The 3dσ level of AlN¹⁹⁺ at R = 2 bohr

An electron in ℝ³ has H = −½Δ − 13/r_A − 7/r_B in atomic units, with A and B fixed 2 apart. In ξ = (r_A+r_B)/2 and η = (r_B−r_A)/2, 3dσ has axial angular momentum m = 0, no node in ξ and 2 nodes in η. We enclose the 3dσ eigenvalue E.

Bounds are rounded outwards (lower ones down, upper ones up). Gaps and percentages come from the printed numbers, unless stated otherwise.

At R = 0 the level is the 3d state of charge 20, at −200/9. 1sσ, 2pσ and 3dσ never cross, so at large R they end at −169/2 (n = 1 on A), −49/2 (n = 1 on B) and −169/8 (n = 2 on A), 3dσ with parabolic numbers n₁ = 0, n₂ = 1. The multipole series −169/8 − 7/R − 21/(13R²) − 42/(169R³) estimates −25.060, without proof.

With E = −(1/2)p², 2r_Ar_B(H−E) splits into
X = −∂(ξ²−1)∂ + p²(ξ²−1) − 40ξ on ξ > 1 and Y = −∂(1−η²)∂ + p²(1−η²) − 12η on |η| < 1.
Let α be X's lowest eigenvalue, and β Y's third. Both grow with p, and they cancel at the p of 3dσ. So any p and λ with α ≥ λ ≥ −β prove E ≥ −(1/2)p², and the reverse inequalities prove the reverse.

For a lower bound take p = 7.1 and λ = −27.75, and put ν = 40/2p = 200/71 and x = 14.2(ξ−1). Expand in Laguerre functions, f = e^(−x/2) Σ cₖLₖ(x). X is the diagonal 28.4(k+1/2) − ν(ν−1) − 40, plus D†D with D = x d/dx + x/2 − 129/71. D†D is a sum of squares that link neighbouring k. Dropping the squares that reach k ≥ 2 can only lower X + 27.75. It leaves a diagonal tail ≥ 53.6 and this form, exact in the proof and rounded here:
−3.168c₀² + 25.23c₁² + (1.817c₀ + c₁)².
Gaussian elimination, here and below on the exact form, gives the pivots 0.133 (c₀), 1.43 (c₁). Each negative one counts an eigenvalue under λ, and with no negative pivot, α ≥ −27.75.

On series Σ (2l+1)uₗPₗ(η) of Legendre polynomials, Y − 27.75 has the form Σ [(2l+1)(l²+l−39.75)uₗ² + 12(l+1)(uₗ−uₗ₊₁)² + 50.41(l+1)(l+2)(uₗ−uₗ₊₂)²/(2l+3)]. Dropping the squares that reach l ≥ 10 leaves a tail ≥ 70.25 and this symmetric 10×10 band matrix:
l | diagonal | to l+1 | to l+2 | pivot
0 | 5.857 | −12 | −33.61 | 5.86
1 | −16.76 | −24 | −60.49 | −41.3
2 | 11.27 | −36 | −86.42 | 27.0
3 | 62.26 | −48 | −112.0 | −219
4 | 154.1 | −60 | −137.5 | 215
5 | 299.6 | −72 | −162.9 | 173
6 | 510.9 | −84 | −188.2 | 193
7 | 800.1 | −96 | −213.5 | 262
8 | 940.4 | −108 | – | 258
9 | 1276 | – | – | 475
With 2 negative pivots, β ≥ 27.75 and E ≥ −(1/2)(7.1)² ≥ −25.21.

For an upper bound keep every square, but set the coefficients with k ≥ 2 or l ≥ 10 to zero, which can only raise α and β. At p = 7.05, λ = −27.7 and ν = 400/141, X + 27.7 gives
−3.411c₀² + 24.79c₁² + (1.837c₀ + c₁)² + (0.8369c₁)²,
which is about −0.036 at (c₀, c₁) = (1, 0), so α < −27.7. Y − 27.7 gives Σ [(2l+1)(l²+l−39.7)uₗ² + 12(l+1)(uₗ−uₗ₊₁)² + 49.7025(l+1)(l+2)(uₗ−uₗ₊₂)²/(2l+3)]:
l | diagonal | to l+1 | to l+2 | pivot
0 | 5.435 | −12 | −33.14 | 5.44
1 | −17.46 | −24 | −59.64 | −44.0
2 | 9.839 | −36 | −85.20 | 22.6
3 | 60.19 | −48 | −110.5 | −265
4 | 151.5 | −60 | −135.6 | 200
5 | 296.3 | −72 | −160.6 | 161
6 | 507.0 | −84 | −185.6 | 165
7 | 795.6 | −96 | −210.5 | 146
8 | 1174 | −108 | – | −217
9 | 1655 | – | – | 3656
With 3 negative pivots, β < 27.7 and E < −24.85.

Keeping N Laguerre and L Legendre terms, and tuning p, gives these bounds on E. The spreads are the distances between the two bounds on α, and on β, at the true p.
N | L | α spread | β spread | lower | upper | gap/(−E) | time
0 | 0 | – | – | −264 | none | – | 4 ms
2 | 4 | 0.003 | 28 | −88.9 | −18.0 | 283% | 6 ms
2 | 6 | 0.003 | 8 | −30.9 | −22.8 | 32% | 6 ms
2 | 8 | 0.003 | 2 | −26.9 | −24.8 | 8.4% | 7 ms
2 | 10 | 0.003 | 0.09 | −25.153 | −25.069 | 0.33% | 7 ms
2 | 12 | 0.003 | 0.002 | −25.0824 | −25.0781 | 0.017% | 8 ms
3 | 14 | 1×10⁻⁷ | 1×10⁻⁵ | −25.078443 | −25.078431 | 4.8×10⁻⁵% | 8 ms
3 | 16 | 1×10⁻⁷ | 6×10⁻⁸ | −25.07843201 | −25.07843184 | 6.8×10⁻⁷% | 7 ms
The first row, with no squares, solves 2p + 20/p − 400/p² = 46. With long cuts but one whole group of squares omitted, the bound is −129 without p²(1−η²) (414% too low), −27.8 without 12(1−η) (11% too low) and −27.6 without D†D (10% too low). The estimate −25.060 was 0.073% too high.

Uncertified, the eigenfunctions of X and Y for 3dσ have ⟨ξ⟩ = 1.081, ⟨ξ²⟩ = 1.175, ⟨η⟩ = 0.756 and ⟨η²⟩ = 0.602. So ⟨1/r_A⟩ = (1.081 + 0.756)/(1.175 − 0.602) = 3.21, ⟨1/r_B⟩ = (1.081 − 0.756)/(1.175 − 0.602) = 0.567. Their unrounded values give ⟨−½Δ⟩ = 20.6 and, by the virial theorem, dE/dR = 2.2.

Going through the united atom's n = 3 shell, cuts that reach a gap of 0.01% before rounding give:
level | ξ, η nodes | p | N | L | E
3sσ | 2, 0 | 4.9 | 4 | 9 | [−11.993, −11.992]
3pσ | 1, 1 | 5.1 | 4 | 10 | [−12.799, −12.797]
3pπ | 1, 0 | 5.0 | 4 | 9 | [−12.322, −12.321]
3dσ | 0, 2 | 7.1 | 3 | 12 | [−25.080, −25.078]
3dπ | 0, 1 | 5.2 | 3 | 10 | [−13.630, −13.629]
3dδ | 0, 0 | 5.1 | 3 | 8 | [−12.772, −12.770]
This proves 3dσ < 3dπ < 3pσ < 3dδ < 3pπ < 3sσ.